First hole band in a continuum model of alternately twisted trilayer MoSe₂ at 2°

Take a moiré period of 9.4 nm and a mass of 0.6 mₑ, rounded so that a wave p = (h, j), in reciprocal vectors 60° apart, costs 38|p|² = 38(h² + hj + j²) meV. Summing over g = (1, 0), (−1, 1), (0, −1), and with illustrative couplings, one valley's holes see −30 Σ cos(g·r + 108°) in layer 1, −60 Σ cos(g·r − 108°) in layer 2 and −30 Σ cos(g·r + 108°) in layer 3. Tunnelling out of layer 2 multiplies by −18 Σ exp(iq·r), over q = (−1/3, −1/3), (2/3, −1/3), (−1/3, 2/3). Bloch vector k has p = k + G + K in layers 1 and 3 and k + G − K in layer 2, with K = (1/3, 1/3). G is any reciprocal vector. With bands E₁(k) ≤ E₂(k) ≤ …, bound the first one's width W and the gap Δ = min E₂ − max E₁, and test whether the band is topological.

Bounds not marked as approximate are rounded outwards (lower ones down, upper ones up), scaled squared distances up and margins down. Percentages and bounds on W and Δ come from the printed numbers.

The potential is at least −176.1 and the tunnelling at most 76.4 in norm, so H ≥ 38|p|² − 252.5. Using that on the waves beyond a cutoff, in the Schur complement, gives a lower matrix to set against Ritz's. At Γ and ±K, combine each wave with its turns by 120°, which takes (1, 0) to (−1, 1), and by 240°, weighted by 1, ωᵐ and ω²ᵐ, with ω = exp(2πi/3). H conserves this rotation index m, and the waves with |p|² ≤ 1/3 give these small matrices:

k | m | layer: diagonal entry | size of coupling | lowest level ≤ | with more waves
Γ | 0 | 1: 38/3 − 30 cos 108° ≈ 21.937; 2: 38/3 − 60 cos 108° ≈ 31.208; 3: 38/3 − 30 cos 108° ≈ 21.937 | 36, 36 | −24.549 | [−40.942, −40.941]
Γ | 1 | 1: 38/3 − 30 cos 228° ≈ 32.741; 2: 38/3 − 60 cos 228° ≈ 52.815; 3: 38/3 − 30 cos 228° ≈ 32.741 | 18, 18 | 15.415 | [−41.925, −41.924]
Γ | 2 | 1: 38/3 − 30 cos 348° ≈ −16.678; 2: 38/3 − 60 cos 348° ≈ −46.022; 3: 38/3 − 30 cos 348° ≈ −16.678 | 18, 18 | −60.731 | [−101.800, −101.799]
K | 0 | 1: 38/3 − 30 cos 108° ≈ 21.937; 2: 0; 3: 38/3 − 30 cos 108° ≈ 21.937 | 18√3, 18√3 | −34.466 | [−101.890, −101.889]
K | 1 | 1: 38/3 − 30 cos 348° ≈ −16.6778; 3: 38/3 − 30 cos 348° ≈ −16.6778 | 0 | −16.677 | [−41.268, −41.267]
K | 2 | 1: 38/3 − 30 cos 228° ≈ 32.741; 3: 38/3 − 30 cos 228° ≈ 32.741 | 0 | 32.741 | [−40.628, −40.627]
−K | 0 | 1: 0; 2: 38/3 − 60 cos 108° ≈ 31.208; 3: 0 | 18√3, 18√3 | −31.166 | [−50.029, −50.028]
−K | 1 | 2: 38/3 − 60 cos 348° ≈ −46.022 | – | −46.022 | [−101.768, −101.767]
−K | 2 | 2: 38/3 − 60 cos 228° ≈ 52.815 | – | 52.815 | [−37.885, −37.884]

In the whole zone |k| ≤ 1/√3, and one lower matrix serves for all levels below −40 if the omitted waves lie higher:

waves | omitted waves at least | upper − lower for E₁ and E₂ at the corners
36 | 38(√(13/3) − 1/√3)² − 252.5 ≈ −167 | no bound
63 | 38(√(19/3) − 1/√3)² − 252.5 ≈ −110 | no bound
108 | 38(√(31/3) − 1/√3)² − 252.5 ≈ 12 | up to about 2.3
162 | 38(√(49/3) − 1/√3)² − 252.5 ≈ 204 | up to about 0.011
270 | 38(√(76/3) − 1/√3)² − 252.5 ≈ 502 | up to about 1.9×10⁻⁵

The rotations and a mirror with complex conjugation leave 1/6 of the zone, a triangle with corners Γ = (0, 0), K′ = (2/3, −1/3) and K = (1/3, 1/3) (K′ is equivalent to −K). Cut it into cells, and let μ ≤ E₁ be the lower matrix's least eigenvalue. For any point c, μ − 38|k − c|² is concave in k, so its least value at the corners bounds the whole cell. With rounded entries, four triangles give E₁ ≥ −104.268:

corners | μ there | c | 38 × squared distance to c | least difference
Γ, (1/3, −1/6), (1/6, 1/6) | −101.800, −101.796, −101.837 | (0.17, 0) | 1.099, 1.035, 1.035 | −102.899
(1/6, 1/6), (1/3, −1/6), K | −101.837, −101.796, −101.890 | (0.33, 0.09) | 0.762, 2.472, 2.282 | −104.268
(1/3, −1/6), (1/2, 0), K | −101.796, −101.826, −101.890 | (0.33, 0.09) | 2.472, 0.825, 2.282 | −104.268
(1/3, −1/6), K′, (1/2, 0) | −101.796, −101.768, −101.826 | (0.5, −0.16) | 1.100, 1.100, 0.973 | −102.896

From above, freeze each cell's lowest state at its centre. Its energy is convex in k, so the corners prove E₁ ≤ −99.305:

corners | frozen state's energy there
Γ, (1/3, −1/6), (1/6, 1/6) | −100.738, −100.744, −100.768
(1/6, 1/6), (1/3, −1/6), K | −101.489, −99.311, −99.450
(1/3, −1/6), (1/2, 0), K | −99.305, −101.477, −99.456
(1/3, −1/6), K′, (1/2, 0) | −100.735, −100.698, −100.753

E₂ is bounded from below like E₁, after adding to the lower matrix a large multiple of the projector on the centre's lowest state, which has rank one. Conversely, E₁ ≤ −101.88923 at K, E₁ ≥ −101.76765 at −K and E₂ ≤ −50.02844 at −K, so Δ ≤ 51.73921 and W ≥ 0.12158. The slack is the distance to that, as a share of it. Now bisect the worst cell repeatedly, each half keeping its parent's bound if that is better. Here the corner values and distances aren't rounded.

triangles, at most | min E₁ ≥ | max E₁ ≤ | min E₂ ≥ | W ≤ | slack | time
4 | −104.218 | −99.305 | −50.208 | 4.913 | 3941% | 2.0 s
16 | −102.460 | −101.149 | −50.029 | 1.311 | 978% | 8.7 s
64 | −102.002 | −101.613 | −50.029 | 0.389 | 220% | 22 s
256 | −101.890 | −101.756 | −50.029 | 0.134 | 10% | 74 s
1024 | −101.88925 | −101.76763 | −50.02850 | 0.12162 | 0.033% | 280 s

So 0.12158 ≤ W ≤ 0.12162 and 51.73913 ≤ Δ ≤ 51.73921 meV. The band is isolated, with Δ/W ≥ 425, and has m = 2, 0 and 1 at Γ, K and −K. Up to sign, their sum is the Chern number modulo 3, so that is a multiple of 3, perhaps zero.

As the bias (half of which is added to layer 1, and half taken from the last layer) varies from its 0 meV, these are the lowest state's m and the least margin by which it lies below the next:

bias | Γ | K | −K
0 | 2, by 59 | 0, by 60 | 1, by 51
5 | 2, by 59 | 0, by 59 | 1, by 51
15 | 2, by 56 | 0, by 55 | 1, by 49
40 | 2, by 44 | 0, by 44 | 1, by 41
80 | 2, by 24 | 0, by 24 | 1, by 23